Weighted clusters for the transverse-field Ising antiferromagnet on the prismatic pentagonal lattice, J = (1, 1, 1), h = 0.8

Spins 1/2 with Pauli matrices X, Y, Z sit on the infinite prismatic pentagonal lattice (the dual of the tiling 3³.4²). Its 2D cell has three sites (A, B1, B2), and B2(−1,0) is B2 shifted by (−1,0) cells. Each cell's five bonds form three symmetry classes:
class 1, J₁ = 1: B1–B2, B1–B2(−1,0) (making chains)
class 2, J₂ = 1: A–B1, A–B2(0,−1) (making three-site paths)
class 3, J₃ = 1: A–A(1,0) (making chains)
H = Σ J ZᵢZⱼ − h Σ Xᵢ counts each bond once, with h = 0.8. Bound the ground-state energy per site, e.

Bounds are rounded outwards (lower ones down, upper ones up). Unless stated otherwise, gaps and percentages come from the printed numbers.

Let z₁, z₂, z₃ be the means of ⟨ZZ⟩ over each class and x(A), x(B) those of ⟨X⟩ over each letter's sites. Then e = (2/3)z₁ + (2/3)z₂ + (1/3)z₃ − (4/15)x(A) − (8/15)x(B). A site's X term anticommutes with its half of its bonds, of norm 2 at an A site and 1.5 at a B site. Their squares add, so e ≥ −(1/3)√(0.8² + 2²) − (2/3)√(0.8² + 1.5²) ≥ −1.8514.

Any state bounds e from above. These repeat a unit along the given cell vectors, perhaps with commuting or disjoint gates on top, so that interval arithmetic can evaluate them on the infinite lattice.
optimized unit | repeated by | e ≤
twelve unentangled spins | (2,0) (1,−2) | −1.2482
six spins with 10 commuting gates exp(−iθSᶻSᶻ), one a bond, in local axes | (1,0) (1,−2) | −1.2759
one 16-site and one 2-site cluster | (3,0) (1,−2) | −1.2702
one 16-site and one 8-site cluster joined by four 4-site, two 3-site and one 2-site gate | (4,0) (2,−2) | −1.2850

For Anderson's cluster bound, spread one cell's total couplings, 2 for z₁, 2 for z₂, 1 for z₃, −0.8 for x(A) and −1.6 for x(B), over the matching terms in a cluster, to make an operator W. Averaged over its symmetry copies, ⟨W⟩ = 3e in the ground state, so e ≥ λ/3 for its lowest eigenvalue λ. The weights can be tuned, and other terms added with weights that cancel over equivalent places, since neither changes that average. These are five of 36 clusters tried with tuned weights, each the best trade-off of bound and simplicity in its size range, except IV, picked as a weaker contrast:
I, B1 with two of its three neighbours and four further sites: B1, B2, B2(−1,0), A(0,1), A(−1,1), B1(1,0), B1(−1,0)
II, a class-1 bond with its four neighbours and two further sites: B1, B2, B1(1,0), B2(−1,0), A, A(0,1), A(1,0), A(−1,1)
III, B1 with its three neighbours and seven further sites: B1, A, B2(0,−1), B2, B2(−1,0), B1(1,0), B1(−1,0), A(1,0), A(−1,0), A(0,1), A(−1,1)
IV, A with two of its four neighbours and eight further sites: A, B1, B2(0,−1), B2, B1(0,−1), B2(−1,0), B1(1,−1), A(0,1), A(0,−1), A(1,−1), A(−1,1)
V, B1 with its three neighbours and nine further sites: B1, A, B2(0,−1), B2, B2(−1,0), B1(1,0), B1(−1,0), A(1,0), A(−1,0), A(0,1), A(−1,1), A(1,1), A(−2,1)

The table has certified lower bounds on e, with the number of free weights in brackets. The gap is from a row's best bound to the best trial state's energy, relative to that energy's magnitude, 1.2850.
cluster | sites | bonds by class | equal weights | tuned weights | added pair terms | added three-site terms | gap | seconds
I | 7 | 4+2+1 | −1.5621 | −1.3996 (3) | −1.3407 (11) | −1.3383 (34) | 4.1% | 0.3
II | 8 | 3+4+2 | −1.4161 | −1.3822 (4) | −1.3406 (20) | −1.3405 (84) | 4.3% | 0.9
III | 11 | 4+6+3 | −1.4309 | −1.3445 (10) | −1.3097 (47) | not run | 1.9% | 5
IV | 11 | 4+6+2 | −1.4604 | −1.4051 (3) | −1.3484 (8) | −1.3450 (22) | 4.7% | 3
V | 13 | 4+6+5 | −1.4681 | −1.3418 (12) | −1.3059 (72) | not run | 1.6% | 63
On V, tuned weights close 69% of the gap from −1.4681 and added pair terms 20%. The 7 sites of I beat the 11 of IV by 0.0067.

Number the sites of III from 1 to 11. Each row's terms share its weight evenly.
for | terms | equal weight | mean in a ground state of that W | tuned weight
z₁ | 1–4, 1–5 | 1 | −0.820 | 1.29
z₁ | 4–6, 5–7 | 1 | −0.871 | 0.71
z₂ | 1–2 | 1/3 | 0.703 | 0.7
z₂ | 2–3 | 1/3 | −0.729 | 0.05
z₂ | 4–10, 5–11 | 2/3 | −0.427 | 0.62
z₂ | 6–8, 7–9 | 2/3 | −0.860 | 0.63
z₃ | 2–8, 2–9 | 2/3 | −0.876 | 0.77
z₃ | 10–11 | 1/3 | −0.207 | 0.23
x(A) | 2 | −0.16 | 0.346 | −0.41
x(A) | 8, 9 | −0.32 | 0.311 | −0.26
x(A) | 10, 11 | −0.32 | 0.783 | −0.13
x(B) | 1 | −4/15 | 0.459 | −0.66
x(B) | 3 | −4/15 | 0.669 | 0
x(B) | 4, 5 | −8/15 | 0.331 | −0.69
x(B) | 6, 7 | −8/15 | 0.372 | −0.25
Equal weights let z₂ be −0.860 on 6–8 but 0.703 on the equivalent 1–2. Tuning gives these two terms the weights 0.32 and 0.70, and both means become −0.526 in a mixture of the tuned W's lowest states. With these rounded weights, interval Cholesky factorization proves W ≥ −4.0336, so e ≥ −1.3446. The table's −1.3445 comes from a separate certificate, with the weights tuned to seven decimals.

That optimum still tells apart operators that the lattice makes equivalent. Added terms equalize the sets (a), (b) and (c) in turn, each the best of up to four tried, using seven of the 37 further free weights.
set | added terms | mean just before its turn | weight
(a) | Z₁Z₁₀, Z₁Z₁₁ | 0.157 | −0.02
(a) | Z₂Z₄, Z₂Z₅ | 0.218 | 0.06
(a) | Z₄Z₈, Z₅Z₉ | 0.079 | −0.27
(a) | Z₆Z₁₀, Z₇Z₁₁ | 0.446 | 0.23
(b) | Z₁Z₈, Z₁Z₉ | 0.075 | 0.13
(b) | Z₂Z₆, Z₂Z₇ | 0.054 | −0.2
(b) | Z₃Z₈, Z₃Z₉ | 0.432 | 0.22
(b) | Z₅Z₁₀, Z₄Z₁₁ | 0.017 | −0.15
(c) | Y₂Y₈, Y₂Y₉ | 0.216 | −0.04
(c) | Y₁₀Y₁₁ | 0.405 | 0.04
The 15 earlier weights are now 1.42, 0.58, 0.86, 0.34, 0.74, 0.06, 0.83, 0.17, −0.55, −0.12, −0.13, −0.67, 0, −0.85, −0.08. With this rounding, W ≥ −3.9348, so e ≥ −1.3116, a gain of 0.033. With unrounded weights, the three steps bring 67%, 31% and 2% of the gain. The table's −1.3097 comes from a separate certificate, with all 47 free weights tuned to seven decimals.

The best lower bound is the table's entry for V with added pair terms, whose certificate isn't printed. So −1.3059 ≤ e ≤ −1.2850, which is 0.0368 to 0.0577 below the unentangled state's −1.2482. Diagonalizing 12 sites with periods (3,−1) (1,1) gives an uncertified −1.2760, which the upper bound rules out for the infinite lattice.
uncertified mean | optimum of cluster V | best trial state | difference × coefficient in e
z₁ | −0.6096 | −0.8207 | −0.1407
z₂ | −0.4573 | −0.4823 | −0.0167
z₃ | −0.4029 | −0.0054 | 0.1325
x(A) | 0.6253 | 0.7566 | −0.0350
x(B) | 0.5502 | 0.3990 | 0.0806
The last column adds up to 0.0207, which differs from cluster V's gap of 0.0209 as its optimum's means are only approximate.

Retuning cluster III, without added terms, at other values of h gives these bounds, beside some of its uncertified means:
h | e ≥ | x(A) | x(B)
0.2 | −1.0540 | 0.58 | 0.20
0.4 | −1.1325 | 0.47 | 0.44
0.6 | −1.2308 | 0.51 | 0.55
1 | −1.4717 | 0.62 | 0.69
1.2 | −1.6105 | 0.67 | 0.74
1.6 | −1.9166 | 0.77 | 0.82
Used as a trial state at another h, the original ground state has energy e + (−(1/3)x(A) − (2/3)x(B))(h − 0.8), which can't be below that row's bound. Since e ≤ −1.2850, h = 1.6 gives (1/3)x(A) + (2/3)x(B) ≤ (−1.9166 + 1.2850)/(−0.8) ≤ 0.790 and h = 0.2 gives (1/3)x(A) + (2/3)x(B) ≥ (−1.0540 + 1.2850)/0.6 ≥ 0.385.